Young-diagram inequalities for the SU(4) asymmetric sawtooth chain

For each n ∈ ℤ, the sites aₙ and bₙ have four states (colours), P swaps two sites, and

H = Σₙ [−2 P(aₙ, bₙ) + 4 P(bₙ, aₙ₊₁) + 3 P(aₙ, aₙ₊₁)].

Bound the ground-state energy per cell, e, in exact rationals.

Bounds and percentage ranges are rounded outwards (lower ends down, upper ends up). The gap and percentages come from the printed bounds.

Averaged over n, let x = ⟨P(aₙ, bₙ)⟩, y = ⟨P(bₙ, aₙ₊₁)⟩ and z = ⟨P(aₙ, aₙ₊₁)⟩, so that e = −2x + 4y + 3z. A block here is two groups of sites, with one coupling inside each and one between them. The sum P(A) of all swaps in a group equals Σ(column − row) over the boxes of its Young diagram, which has at most four rows and is written by row lengths. The swaps across are P(A; B) = P(A ∪ B) − P(A) − P(B), and α⊗β → γ gives the diagrams of A, B and A ∪ B. A block's lowest level is a linear inequality on the means, and a linear program combines these.

Single bonds give x ≤ 1, y ≥ −1 and z ≥ −1, so e ≥ −2 − 4 − 3 = −9.

Blocks of three sites:
- 2P(a₁, b₁; a₂) − P(a₁, b₁) is least for [11]⊗[1] → [111], at 2(−3 + 1) − (−1) = −3, tied with [2]⊗[1] → [21], so −x + 2y + 2z ≥ −3 (the last optimum had −5).
Then e = −(1/2)x + (3/2)(−x + 2y + 2z) + y ≥ −1/2 − 9/2 − 1 = −6. An optimal point is x = 1, y = −1, z = 0. Such blocks of four, five or six gain nothing in x, y and z alone.

All two-group blocks of up to six among seven consecutive sites (ordered a₁, b₁, a₂, …), with 12 unknowns, stay at −6.

From above, take products of antisymmetrized blocks. A swap is −1 inside one, and between blocks its mean is the chance of equal colours. Periods of 1, 2, 3 and 4 cells were searched.
- Single sites, repeated every two cells: give colour 1 to a₁, b₁ and colour 2 to a₂, b₂. Then x = 1, y = 0 and z = 0, so e ≤ −2.
- Pairs, repeated every two cells: antisymmetrize b₁a₂ in colours {1, 2} and b₂a₃ in colours {3, 4}. Then x = 0, y = −1 and z = 0, so e ≤ −4.
- Up to four sites, repeated every two cells: antisymmetrize b₁a₂b₂a₃ in a singlet. Then x = (1/4 − 1)/2 = −3/8, y = −1 and z = (1/4 − 1)/2 = −3/8, so e ≤ −35/8 = −4.375.

Numerically, weighted clusters of 8 sites certify e ≥ −5.560 (6 s), and a matrix-product state of bond dimension 32 certifies e ≤ −5.346 (4 s). The gap between the rational bounds −6 and −35/8 is 1.625, about 25% of the best upper bound's depth below the infinite-temperature energy of 1.25. By the numerical bounds, the rational lower bound's own error is 27 to 41% of that gap.

The matrix-product state has x = 0.7285, y = −0.6955 and z = −0.3692 (uncertified). Its excess over −6, which includes its own error, is the sum of each inequality's slack times its multiplier:

inequality | slack | multiplier | product
x ≤ 1 | 0.2715 | 1/2 | 0.1358
−x + 2y + 2z ≥ −3 | 0.1421 | 3/2 | 0.2132
y ≥ −1 | 0.3045 | 1 | 0.3045

These products, from the rounded means, add up to 0.6535.

With coupling J on the z bonds, e = −2x + 4y + Jz. The inequalities above give:

J | optimal x, y, z | e ≥
0 to 4 | 1, −1, 0 | −6
4 to 16 | −1/3, −2/3, −1 | −2 − J